Bounds on the pair-binding energy of a 12-site piece of the triangular lattice in the attractive Hubbard model

The sites, with one orbital each, lie on a triangular grid:

 1   2   3   4       5
   6   7       8   9  10
        11
          12

The 15 nearest-neighbour bonds are 1–2–3–4, 6–7, 8–9–10, 11–12, 1–6, 2–6, 2–7, 3–7, 4–8, 5–9, 5–10 and 7–11. The Hamiltonian is H = −t Σ hᵢⱼ + U Σ nᵢ↑nᵢ↓, where hᵢⱼ = Σσ (c†ᵢσ cⱼσ + h.c.) hops along a bond. Here t = 1 and U = −6, so energies are in units of t.

E(N) is the lowest energy of this finite lattice model with N electrons and any spin. We bound Δ = E(14) + E(12) − 2E(13).

Bounds are rounded outwards (lower ones down, upper ones up). Differences and percentages come from the printed numbers.

The one-electron levels are −3.073, −2.221, −1.321, −1.204, −0.454, 0.200, 0.745, 1 (twice), 1.480, 1.790 and 2.058, so 13 free electrons leave an open shell, with one in the orbital at 0.745. Site by site, the frontier orbital is (0.03, −0.43, −0.22, 0.50, 0.22, 0.41, 0.10, −0.15, −0.38, 0.22, 0.16, −0.22) at 0.745.

energy | N = 12 | N = 13 | N = 14 | second difference
free electrons | −16.146 | −15.401 | −14.656 | 0.000
least interaction energy | −36 | −36 | −42 | −6
best determinant found (upper bounds) | −40.132 | −41.505 | −45.894 | −3.016
Lanczos vector (upper bounds) | −41.916 | −43.211 | −47.357 | −2.851

The Lanczos vectors have spins 0, 1/2 and 0. To prove Δ < 0, a lower bound on E(13) must exceed the mean of its neighbours' upper bounds, −44.6365. For each N we minimize ⟨H⟩ over moments for which ⟨A†B⟩ is a positive semidefinite matrix and ⟨A†(Σnᵢ − N)⟩ = 0, averaging over the symmetry (5↔10), and verify the dual solution in interval arithmetic. For N = 13 every multiplet has a member with total Sᶻ = ½, so that is fixed too. Rung 0 draws A and B from 1, cᵢσ, nᵢ, nᵢ↑nᵢ↓, cᵢ↑cᵢ↓ and the spins Sᵢ, and each later rung adds a family, all together with adjoints, spin-rotated images and i ↔ j.

rung | added | most moments | seconds | E(12) ≥ | E(13) ≥ | E(14) ≥ | Δ ≥ | Δ ≤
0 | – | 758 | 0.6 | −52.146 | −51.401 | −56.657 | −22.381 | 13.529
1 | nᵢ↓cᵢ↑ on the 12 sites | 1092 | 1.1 | −43.343 | −45.083 | −48.788 | −5.709 | 0.893
2 | c†ⱼ↓cᵢ↑cᵢ↓ on the 15 bonds | 2665 | 10 | −42.980 | −44.632 | −48.416 | −4.974 | −0.009

Rung 2 is the first to prove Δ < 0, so no chemical potential makes N = 13 the ground state. Moving one electron between two separate copies that hold 13 each lowers their total energy by 0.009 to 4.974. The last brackets on the three energies are 1.064, 1.421 and 1.059 wide, which makes that on Δ 4.965 wide, or 174% of the trial states' |Δ|.

Rung 2 gives these bounds when it is told less about the sector. With only the mean number fixed, it admits an equal mixture of 12 and 14 electrons, so no list of operators could prove Δ < 0.

rung 2 with | E(12) ≥ | E(13) ≥ | E(14) ≥ | Δ ≥ | Δ ≤
no condition on Sᶻ | −42.980 | −45.733 | −48.416 | −4.974 | 2.193
only ⟨Σnᵢ⟩ = N | −42.980 | −45.733 | −48.416 | −4.974 | 2.193

These are some of the last rung's uncertified moments, with the symmetry-averaged trial states' in brackets.

moment | N = 12 | N = 13 | N = 14
⟨n₁⟩ | 1.116 (1.280) | 1.225 (1.322) | 1.346 (1.387)
⟨n₂⟩ | 0.748 (0.561) | 0.751 (0.611) | 0.790 (0.717)
⟨n₃⟩ | 1.065 (1.179) | 1.131 (1.136) | 1.174 (1.212)
⟨n₄⟩ | 1.075 (1.003) | 1.206 (1.283) | 1.258 (1.362)
⟨n₅⟩ | 0.883 (0.805) | 0.963 (0.860) | 1.097 (0.989)
⟨n₆⟩ | 0.856 (0.690) | 0.900 (0.582) | 0.985 (0.919)
⟨n₇⟩ | 0.947 (1.142) | 1.000 (0.996) | 0.989 (1.011)
Σ⟨nᵢ↑nᵢ↓⟩ | 5.235 (5.202) | 5.464 (5.373) | 6.299 (6.299)

Around other electron numbers, rung 2 gives:

N | E(N) ≥ | E(N) ≤ | Δ ≥ | trial Δ | Δ ≤
9 | −32.781 | −31.673 | – | – | –
10 | −37.050 | −36.143 | 0.597 | 2.940 | 4.754
11 | −38.908 | −37.673 | −4.684 | −2.713 | −0.243
12 | −42.980 | −41.916 | 0.292 | 2.948 | 5.076
13 | −44.632 | −43.211 | −4.974 | −2.851 | −0.009
14 | −48.416 | −47.357 | 0.064 | 2.950 | 5.068
15 | −50.018 | −48.553 | −4.911 | −2.941 | −0.011
16 | −53.601 | −52.690 | 0.248 | 3.034 | 4.856
17 | −55.114 | −53.793 | – | – | –